Frustrating spins 1 on a pair of butterflies sharing a wing tip

All 7 sites have spin s = 1. H = Σ J Sᵢ·Sⱼ over 10 bonds:
J = 3 on 1–4, 2–4, 4–5, 5–6
J = 1 on 1–3, 2–3, 5–7
J = x on 1–2, 4–6, 6–7
As x rises from 0, bound the first point x* at which the ground state's total spin changes.

Bounds are rounded outwards (lower ones down, upper ones up), and the intercepts and slopes of the states' lines are rounded up. Percentages come from the printed bounds.

Write H = A + xB. For x ≤ 0, Lieb–Mattis applies to the sublattices {1,2,5} and {3,4,6,7}, of spins 3×1 = 3 and 4×1 = 4, so S = 1. Let E be the lowest energy with S = 1, and F that of the other 7 sectors. Certified diagonalization (<0.1 s) gives, at x = 0:
S | multiplets | energy ≥ | slope ⟨B⟩ ≤
0 | 36 | −18.988 | 2.174
1 | 91 | −20.289 | 2.663
2 | 105 | −18.978 | 2.545
3 | 84 | −16.596 | 2.456
4 | 49 | −13.126 | 2.272
The 3 sectors left out have energy ≥ −7.519.

Split B into solvable pieces, with S(…) summing spins:
  S₆·S(4,7) ≥ −1×(2 + 1) = −3
  S₁·S₂ ≥ −1×(1 + 1) = −2
So B ≥ −3 − 2 = −5. By Weyl, F ≥ −18.988 − 5x while E's state at x = 0 gives E ≤ −20.288 + 2.663x, so x* ≥ 1.3/7.663 ≥ 0.169.

E and F are concave, so they lie above their chords and below their states' lines ⟨A⟩ + x⟨B⟩. The spin holds while one of E's lines is under F's chords, and has changed once one of F's lines is under E's chords. A coarse scan first finds the spin changed at x = 1.5, so start there.
x = 1.5: E ≥ −17.79 with line −17.901 + 0.075x, and F ≥ −17.929 (S = 0) with line −17.915 − 0.008x.
  −20.288 + 2.663x minus F's chord is −1.3 at 0 and 1.6355 at 1.5, so x* ≥ 1.5×1.3/2.9355 ≥ 0.66.
  −17.915 − 0.008x minus E's chord is 2.374 at 0 and −0.137 at 1.5, so x* ≤ 1.5×2.374/2.511 ≤ 1.42.
x = 1: E ≥ −18.042 with line −19.216 + 1.176x, and F ≥ −17.983 (S = 0) with line −18.221 + 0.24x.
  [0, 1] is safe: at worst, at 1, −18.040 < −17.983.
  −19.216 + 1.176x minus F's chord is −0.057 at 1 and 0.477 at 1.5, so x* ≥ 1 + 0.5×0.057/0.534 ≥ 1.05.
  −18.221 + 0.24x minus E's chord is 0.061 at 1 and −0.071 at 1.5, so x* ≤ 1 + 0.5×0.061/0.132 ≤ 1.24.
x = 1.1: E ≥ −17.942 with line −18.847 + 0.824x, and F ≥ −17.962 (S = 0) with line −18.159 + 0.18x.
  −18.847 + 0.824x minus F's chord is −0.04 at 1 and 0.0214 at 1.1, so x* ≥ 1 + 0.1×0.04/0.0614 ≥ 1.065.
  −18.159 + 0.18x minus E's chord is 0.063 at 1 and −0.019 at 1.1, so x* ≤ 1 + 0.1×0.063/0.082 ≤ 1.077.
x = 1.07: E ≥ −17.9681 with line −18.9547 + 0.9223x, and F ≥ −17.9669 (S = 0) with line −18.1775 + 0.1969x.
  [1, 1.07] is safe: at worst, at 1.07, −17.9678 < −17.9669.
  −18.9547 + 0.9223x minus F's chord is −0.000939 at 1.07 and 0.02183 at 1.1, so x* ≥ 1.07 + 0.03×0.000939/0.022769 ≥ 1.0712.
  −18.1775 + 0.1969x minus E's chord is 0.001283 at 1.07 and −0.01891 at 1.1, so x* ≤ 1.07 + 0.03×0.001283/0.020193 ≤ 1.0720.

So 1.0712 ≤ x* ≤ 1.0720. The width is 0.075% of the lower end, and Weyl's bound reached 16% of that end. To first order in x, S = 0 would cross at (−18.988 + 20.289)/(2.663 − 2.174) ≈ 2.66. Classical spins start to cant near 0.680. Further diagonalization finds a ground state with S = 0 at x = 1.08, 1.5, 2 and 3; S = 1 at x = 5 and 10.